A band-filling lower bound for the Hubbard model on the triangular lattice at n = 3/5

Spin-½ electrons move on an infinite two-dimensional lattice. The bond vectors, in the lattice basis, are (1,0), (0,1), (1,1). Each site has six bonds.

  H = −Σ_bonds t T_ij + Σ_sites U d_i,

with T_ij = Σ_σ (c†_iσ c_jσ + h.c.), n_i = n_i↑ + n_i↓ and d_i = n_i↑ n_i↓. Here t = 1 and U = 5. There are n = 3/5 electrons per site, and e is the ground-state energy per site. How well does Pauli's principle for the Hubbard operators bound e?

Bounds are rounded outwards (lower ones down, upper ones up). Gaps and percentages come from the printed numbers.

All sites are equivalent, so a ground state averaged over lattice symmetries and spin rotations has ⟨n_iσ⟩ = 3/10. Split c_σ into ξ_σ = c_σ(1 − n_−σ) and η_σ = c_σ n_−σ. Their mean anticommutators are 7/10 and 3/10, with no cross term. On a site Σ_σ η†η = 2d and ξ†η = 0, so for any μ and λ, H − μN is a quadratic form in (ξ, η). Each level ε of the hopping matrix gives it the block [[ε − μ, ε − λ], [ε − λ, ε − μ + 2.5]]. Since 0 ≤ A†A ≤ {A, A†} for any sum A of these operators, the matching block of occupations lies between 0 and diag(7/10, 3/10). Its least energy f is the sum of the negative eigenvalues of that diagonal matrix times the form's block. They solve E² − τE + D = 0, with τ the product's trace and D its determinant. With both spins,
  e ≥ 0.6μ + 2 avg f(ε),
where avg is the mean over the levels.

The band is ε = −2 cos k₁ − 2 cos k₂ − 2 cos(k₁ + k₂). Let w sum the products of t over the walks of j steps from the origin to each site. By j:
    1: 1 on (−1,−1), (−1,0), (0,−1), (0,1), (1,0), (1,1). Σw² = 6.
    2: 6 on (0,0); 2 on (−2,−1), (−1,−2), (−1,−1), (−1,0), (−1,1), (0,−1), (0,1), (1,−1), (1,0), (1,1), (1,2), (2,1); 1 on (−2,−2), (−2,0), (0,−2), (0,2), (2,0), (2,2). Σw² = 90.
    3: 15 on 6 sites; 12 on (0,0); 6 on 12 sites; 3 on 12 sites; 1 on 6 sites. Σw² = 2040.
    4: 90 on (0,0); 60 on 6 sites; 48 on 6 sites; 34 on 6 sites; 16 on 12 sites; 12 on 6 sites; 6 on 6 sites; 4 on 12 sites; 1 on 6 sites. Σw² = 54810.
    5: 360 on (0,0); 340 on 6 sites; 220 on 6 sites; 200 on 6 sites; 120 on 12 sites; 75 on 6 sites; 40 on 6 sites; 35 on 12 sites; 20 on 6 sites; 10 on 12 sites; 5 on 12 sites; 1 on 6 sites. Σw² = 1588356.
    6: 2040 on (0,0); 1680 on 6 sites; 1320 on 6 sites; 1095 on 6 sites; 690 on 12 sites; 530 on 6 sites; 330 on 6 sites; 270 on 12 sites; 156 on 6 sites; 90 on 12 sites; 66 on 12 sites; 30 on 6 sites; 20 on 6 sites; 15 on 12 sites; 6 on 12 sites; 1 on 6 sites. Σw² = 47977776.
The moment M_j = avg ε^j is (−1)^j w at the start, and M_2j = Σw². These and longer walks give M_1 = 0, M_2 = 6, M_3 = −12, M_4 = 90, M_5 = −360, M_6 = 2040, M_7 = −10080 and M_8 = 54810.

A site's |t| add up to 6, so x = ε/6 lies in [−1, 1], and any polynomial p(x) ≤ f there gives a bound. It suffices that p ≤ 0, p ≤ τ and p² − τp + D ≥ 0, which exact root isolation confirms. The mean of x^j is M_j/6^j.
  μ = −0.6, λ = −1.6: τ = ε + 1.35, D = 0.105ε − 0.147, p = −3.253x² + 1.759x − 0.238, and −0.36 + 2(−0.238 − 3.253 × 1/6) gives e ≥ −1.9204.
  μ = −0.4, λ = −1.4: τ = ε + 1.15, D = 0.105ε − 0.168, p = 1.512x⁴ + 0.662x³ − 3.771x² + 1.842x − 0.247, and −0.24 + 2(−0.247 − 3.771 × 1/6 + 0.662 × (−1/18) + 1.512 × 5/72) gives e ≥ −1.8546.
  μ = −0.7, λ = −1.6: τ = ε + 1.45, D = 0.147ε − 0.0672, p = −8.897x⁶ − 10.46x⁵ + 5.444x⁴ + 6.718x³ − 4.357x² + 0.791x − 0.046, and −0.42 + 2(−0.046 − 4.357 × 1/6 + 6.718 × (−1/18) + 5.444 × 5/72 − 10.46 × (−5/108) − 8.897 × 85/1944) gives e ≥ −1.7642.
For the last, with each entry rounded from its exact value:
ε | τ | D | roots | f | p
−6 | −4.550 | −0.949 | −4.750, 0.200 | −4.750 | −4.905
−4.5 | −3.050 | −0.729 | −3.273, 0.223 | −3.273 | −3.303
−3 | −1.550 | −0.508 | −1.828, 0.278 | −1.828 | −1.842
−1.5 | −0.050 | −0.288 | −0.562, 0.512 | −0.562 | −0.592
0 | 1.450 | −0.067 | −0.045, 1.495 | −0.045 | −0.046
1.5 | 2.950 | 0.153 | 0.053, 2.897 | 0 | −0.007
3 | 4.450 | 0.374 | 0.086, 4.364 | 0 | −0.026
4.5 | 5.950 | 0.594 | 0.102, 5.848 | 0 | −1.413
6 | 7.450 | 0.815 | 0.111, 7.339 | 0 | −10.807

Upper bounds come from trial states. Uncorrelated sites, filled at random so as to minimize just the on-site terms, have energy 0. A Hartree–Fock state with no appreciable local spins and about equal densities on all sites gives e ≤ −1.5157. Separate strips holding 5/6 of the bonds, in matrix-product states of bond dimension 50, give e ≤ −1.4143. A gap is the distance from a lower bound to −1.5157, relative to the energy 1.5157 gained over the uncorrelated sites.

Higher degrees use longer walks:
highest degree allowed | μ | λ | lower bound | gap | seconds
2 | −0.6 | −1.6 | −1.9204 | 27% | 0.1
4 | −0.4 | −1.4 | −1.8546 | 22% | 0.1
6 | −0.7 | −1.6 | −1.7642 | 16% | 0.2
8 | −0.59 | −1.49 | −1.7526 | 16% | 0.1
12 | −0.62 | −1.48 | −1.7445 | 15% | 0.3
16 | −0.61 | −1.55 | −1.7417 | 15% | 0.6
24 | −0.61 | −1.53 | −1.7402 | 15% | 1

Bounding the two parts of H separately gives −1.9762 for the free band (at degree 24) and 0 for the on-site term, a gap of 30%. The table's last row closes 51% of that. With λ = μ, so that no multiple of ξ†η = 0 is added to H − μ Σ c†c, degree 24 gives −1.8762 in place of −1.7402.

Anderson's bound instead spreads one cell of H − μN over equivalent terms of an operator h on the sites 00 01 10 11 12 21, numbered from 1, and takes its lowest level over all particle numbers. Sites are named by position, so 10 is the site at (1,0). The best weights, at μ = −0.22, round to
  h = −0.25(T_12 + T_13)/2 − 0.49 T_14 − 1.05(T_24 + T_34)/2 − 0.1(T_25 + T_36)/2 − 1.11(T_45 + T_46)/2 + 0.54 d_1 + 0.86(d_2 + d_3)/2 + 3.14 d_4 + 0.46(d_5 + d_6)/2 − 0.06 n_1 − 0.04(n_2 + n_3)/2 + 0.25 n_4 + 0.07(n_5 + n_6)/2.
With 0, 1, 2, … electrons the lowest levels are about 0.00, −1.15, −1.997, −2.004, −2.005, −1.94, −1.79, −1.55, −1.23, −0.76, −0.16, 1.65, 5.44. The proved minimum gives e ≥ −2.0055 − 0.22 × 0.6 = −2.1375. A separate certificate, not shown, has less rounded coefficients, and its own minimum over all particle numbers gives −2.1367.
Below, n varies, and new upper bounds are from mean-field states.
n | separate parts | degree 24 | cluster | upper bound
1/4 | −1.1899 | −1.1631 | −1.4478 | −1.1063
1/2 | −1.8400 | −1.6880 | −2.0901 | −1.5177
3/5 | −1.9762 | −1.7402 | −2.1367 | −1.5157
3/4 | −2.0716 | −1.6726 | −2.0815 | −1.3648
1 | −1.9912 | −1.2265 | −1.6193 | −0.7783
The cluster never beats the degree-24 bound here.

Result: −1.7402 ≤ e ≤ −1.5157, a gap of 15%. The lower bound comes from band filling at degree 24, by a separate certificate that is not shown.